Delsarte–Yudin bounds for 112 particles on the sphere S⁶ with the Riesz repulsion 1/r⁶

N = 112 classical particles lie on the unit sphere in ℝ⁷, and r is the chord between two. The energy E sums 1/r⁶ over all 6216 pairs, and E₀ is its minimum.

Bounds are rounded outwards (lower ones down, upper ones up). Gaps come from the printed bounds, and shares of the gap are rounded so that they add up.

With t = x·y = 1 − r²/2, a pair has f(t) = 1/(2 − 2t)³. The zonal polynomials of S⁶ are P₁ = t, P₂ = (7t² − 1)/6, P₃ = (3t³ − t)/2, P₄ = (33t⁴ − 18t² + 1)/16, P₅ = (143t⁵ − 110t³ + 15t)/48, P₆ = (143t⁶ − 143t⁴ + 33t² − 1)/32, … By the addition theorem, each structure factor S_k = 1 + (1/56) Σ_pairs P_k(t) is a sum of squares. For h = Σ c_k P_k,
E = 6272 c₀ − 56 h(1) + Σ_pairs (f − h) + 56 Σ_(k≥1) c_k S_k,
so E₀ ≥ 6272 c₀ − 56 h(1) if h ≤ f and c₁, c₂, … ≥ 0.

Where should h touch f? The uniform moments are ⟨t^j⟩ = 0, 1/7, 0, 1/21, 0, 5/231, … If S₁ to S_m vanished, a particle's 111 partners would have Σ t^j = 112⟨t^j⟩ − 1 = −1, 15, −1, 13/3, −1, 47/33, … up to j = m. Rule m, the Gauss or Radau quadrature for these sums, puts w partners at each root t of a polynomial. As f's derivatives are nonnegative, its Hermite interpolant there is an h ≤ f. Each has c_k ≥ 0, and proves E₀ ≥ 56 Σ w f. The last column is the rule's own 1 + Σ w P_(m+1)(t), which no real configuration can make negative. All entries are calculated from the unrounded t and w.
m | polynomial | t (w) | f(t) | lower bound | S_(m+1)
1 | 111t + 1 | −0.009 (111) | 0.1217 | 756 | −17
2 | (t + 1)(55t − 7) | −1 (13.42), 0.127 (97.58) | 0.01563, 0.1881 | 1039 | −18
3 | 52t² + 3t − 7 | −0.397 (52.51), 0.339 (58.49) | 0.04586, 0.4332 | 1553 | −4.7
4 | (t + 1)(63t² − 8t − 7) | −1 (2.75), −0.276 (61.67), 0.403 (46.58) | 0.01563, 0.06019, 0.5869 | 1741 | −4.0
5 | 33t³ + 9t² − 9t − 1 | −0.630 (17.48), −0.104 (58.56), 0.461 (34.95) | 0.02889, 0.09280, 0.7990 | 1896.5 | 0
The rule for m = 6 is the same. Rule 5 has S₇ = 3.2, S₈ = 2.2, S₉ = −0.78, S₁₀ = 0.49, S₁₁ = 1.6.

For an explicit h of degree 5, round the nodes to −0.65, −0.65, −0.1, −0.1, 0.45, 0.45 (doubled where h is tangent). Calculated unrounded and shown to 5 decimals, f's divided differences are
order 0: 0.02783, 0.02783, 0.09391, 0.09391, 0.75131, 0.75131
order 1: 0.05059, 0.12016, 0.25613, 1.19527, 4.09808
order 2: 0.12648, 0.24722, 1.70753, 5.27783
order 3: 0.21952, 1.32756, 6.49145
order 4: 1.00731, 4.69445
order 5: 3.35194
h = 0.02783 + 0.05059(t + 0.65) + 0.12648(t + 0.65)² + 0.21952(t + 0.65)²(t + 0.1) + 1.00731(t + 0.65)²(t + 0.1)² + 3.35194(t + 0.65)²(t + 0.1)²(t − 0.45)
= 0.12131 + 0.30161t + 0.41364t² + 1.78914t³ + 4.52685t⁴ + 3.35194t⁵
= 0.39596 + 1.40587 P₁ + 2.47099 P₂ + 2.91171 P₃ + 2.19484 P₄ + 1.12513 P₅.
Here f − h = (t + 0.65)²(t + 0.1)²(t − 0.45)² f⁽⁶⁾(ξ)/720 ≥ 0, h(1) = 10.5045 and E₀ ≥ 1895.

Rule 5 violates S₉ ≥ 0. Linear programs go further, with h ≤ f proved in interval arithmetic.
degree | k > 5 held at S_k ≈ 0 | nearest shells t (w) with w ≥ 0.01, uncertified | lower bound | next S_k ≤ −0.002 (k ≤ 20) | seconds
9 | 9 | −0.471 (15.17), −0.072 (54.02), 0.467 (33.68) | 1908.2 | – | 0.07

The best of 1000 numerical descents has, numerically, 16 kinds of site, with t from −1 to 0.551. Its verified energy gives 1908.2 ≤ E₀ ≤ 1950.0. Relative to the upper bound, the gap is 61% at degree 1, 47% at 2, 20% at 3, 11% at 4, 2.7% at 5 and 2.1% at 9.

Of the remaining gap of 41.8, Σ (f − h) supplies 52.7% (all shares are uncertified, and from unrounded values). Here the trial's pairs are assigned to the relaxed optimum's nearest shell in t:
r | partners, relaxed | partners, trial | share of gap
1.033 | 33.7 | 33.96 | 33.9%
1.464 | 54.0 | 52.39 | 6.2%
1.715 | 15.2 | 18.18 | 1.9%
1.846 | 8.13 | 6.46 | 10.7%
The S_k supply 47.3%. Forbidding P_k at degree 9 adds the last column to the relative gap. A 0 means zero within the solvers' tolerance.
k | c_k | relaxed S_k | trial S_k | share of gap | loss
1 | 1.42 | 0 | 0.00014 | under 0.1% | 85%
2 | 2.54 | 0 | 0.0030 | 1.0% | 55%
3 | 3.01 | 0 | 0.010 | 4.2% | 40%
4 | 2.28 | 0 | 0.042 | 12.8% | 16%
5 | 1.16 | 0 | 0.14 | 21.7% | 7.3%
6 | 0 | 0.32 | 0.49 | 0% | 0
7 | 0 | 2.7 | 2.2 | 0% | 0
8 | 0 | 2.0 | 2.1 | 0% | 0
9 | 0.304 | 0 | 0.19 | 7.6% | 0.60%

No slack term can exceed the gap, so a ground state has every r ≥ 0.52 (by interval bounds on the last f − h; the trial's least is 0.948).